Two strictly correlated electrons in a nanocrystal of 10 cubes

In continuous space, the density ρ is constant on unit cubes, listed with their lowest corners: A (1,0,0) 0.1, B (1,1,0) 0.3, C (0,0,1) 0.1, D (1,0,1) 0.3, E (2,1,1) 0.2, F (1,2,1) 0.2, G (2,2,1) 0.1, H (1,0,2) 0.4, J (1,1,2) 0.2, K (1,2,2) 0.1. Pairs at distance d repel with w = 1/d. V is the least mean repulsion of any plan, a joint distribution of the 2 positions with density ρ.

Bounds on V are rounded outwards (lower ones down, upper ones up). Gaps come from the printed numbers.

With ∫rρ = (3.2, 2.5, 3.3) and ∫r²ρ = 16.80, the mean d² of a pair is at most 2(16.80 − 27.38/2) = 6.22, which would need a fixed centre of mass. As w is falling and convex in d², V ≥ 0.400.

A plan on cell centres becomes a continuous one, with the same distances, when all particles slide together across their cells. This one gives V ≤ 0.471:
probability | cells | d² | repulsion, rounded
0.1 | AJ | 5 | 0.447
0.2 | BH | 5 | 0.447
0.1 | BJ | 4 | 0.500
0.1 | CE | 5 | 0.447
0.1 | DF | 4 | 0.500
0.1 | DG | 5 | 0.447
0.1 | DK | 5 | 0.447
0.1 | EH | 3 | 0.577
0.1 | FH | 5 | 0.447

For a lower bound, take any plan and round each coordinate up or down at random, independently and without bias, to a mesh of spacing h. That adds a variance of h²/6 on average, so if w″ ≤ κ the repulsion rises by at most κh²/6 for each pair and axis, or κh²/2 in all. Lowering 1/d to (3c² − d²)/(2c³) for d < c makes κ = 2/c³. Whatever the plan, each cell's weight goes equally to its corners, giving node occupations m. So for any potential u on the nodes, the rounded plan costs at least the mesh bound, Σmu + min(repulsion − Σu), minimized over all their configurations. For h = 1 and c = 2.6, with an optimal u rounded:
y = 0, z = 0, x = 1, 2: m = 0.0125, 0.0125; u = 0.013, 0.033
y = 1, z = 0, x = 1, 2: m = 0.05, 0.05; u = 0.058, 0.072
y = 2, z = 0, x = 1, 2: m = 0.0375, 0.0375; u = 0.043, 0.058
y = 0, z = 1, x = 0, 1, 2: m = 0.0125, 0.0625, 0.05; u = 0.013, 0.086, 0.106
y = 1, z = 1, x = 0, 1, 2, 3: m = 0.0125, 0.1, 0.1125, 0.025; u = 0.051, 0.162, 0.191, 0.105
y = 2, z = 1, x = 1, 2, 3: m = 0.0625, 0.1, 0.0375; u = 0.134, 0.154, 0.077
y = 3, z = 1, x = 1, 2, 3: m = 0.025, 0.0375, 0.0125; u = 0.035, 0.049, 0.004
y = 0, z = 2, x = 0, 1, 2: m = 0.0125, 0.1, 0.0875; u = 0.033, 0.11, 0.124
y = 1, z = 2, x = 0, 1, 2, 3: m = 0.0125, 0.125, 0.1375, 0.025; u = 0.068, 0.187, 0.215, 0.122
y = 2, z = 2, x = 1, 2, 3: m = 0.0625, 0.1, 0.0375; u = 0.157, 0.178, 0.101
y = 3, z = 2, x = 1, 2, 3: m = 0.0375, 0.05, 0.0125; u = 0.049, 0.064, 0.024
y = 0, z = 3, x = 1, 2: m = 0.05, 0.05; u = 0.037, 0.057
y = 1, z = 3, x = 1, 2: m = 0.075, 0.075; u = 0.101, 0.116
y = 2, z = 3, x = 1, 2: m = 0.0375, 0.0375; u = 0.073, 0.101
y = 3, z = 3, x = 1, 2: m = 0.0125, 0.0125; u = 0, 0.02
Rounded down, Σmu is 0.2356 and the minimum is 0.1420, with particles at (2, 1, 1) and (1, 1, 2).

Finer meshes, with upper bounds from sliding plans across cells of side h (the best of which stands for V in gap/V), give
h | nodes | c | mesh bound | κh²/2, rounded up | V ≥ | V ≤ | gap/V | time
1 | 40 | 2.6 | 0.377 | 0.057 | 0.320 | 0.471 | 35% | 0.02 s
1/2 | 181 | 2.4 | 0.406 | 0.019 | 0.387 | 0.436 | 12% | 0.07 s
1/3 | 484 | 2.3 | 0.4142 | 0.0092 | 0.4050 | 0.4279 | 5.4% | 0.3 s
1/4 | 1009 | 2.3 | 0.4162 | 0.0052 | 0.4110 | 0.4255 | 3.4% | 1 s

Averages over the finest plan (uncertified):
one electron in | its partner's position | distance
A, around (1.5, 0.5, 0.5) | (1.6, 1.7, 2.4) | 2.4
B, around (1.5, 1.5, 0.5) | (1.6, 0.8, 2.6) | 2.4
C, around (0.5, 0.5, 1.5) | (2.5, 1.4, 1.7) | 2.3
D, around (1.5, 0.5, 1.5) | (1.8, 2.5, 1.9) | 2.4
E, around (2.5, 1.5, 1.5) | (0.8, 0.6, 1.9) | 2.3
F, around (1.5, 2.5, 1.5) | (1.6, 0.3, 1.9) | 2.4
G, around (2.5, 2.5, 1.5) | (1.2, 0.6, 1.8) | 2.4
H, around (1.5, 0.5, 2.5) | (1.7, 1.8, 0.9) | 2.4
J, around (1.5, 1.5, 2.5) | (1.6, 0.8, 0.5) | 2.3
K, around (1.5, 2.5, 2.5) | (1.6, 0.6, 1.2) | 2.4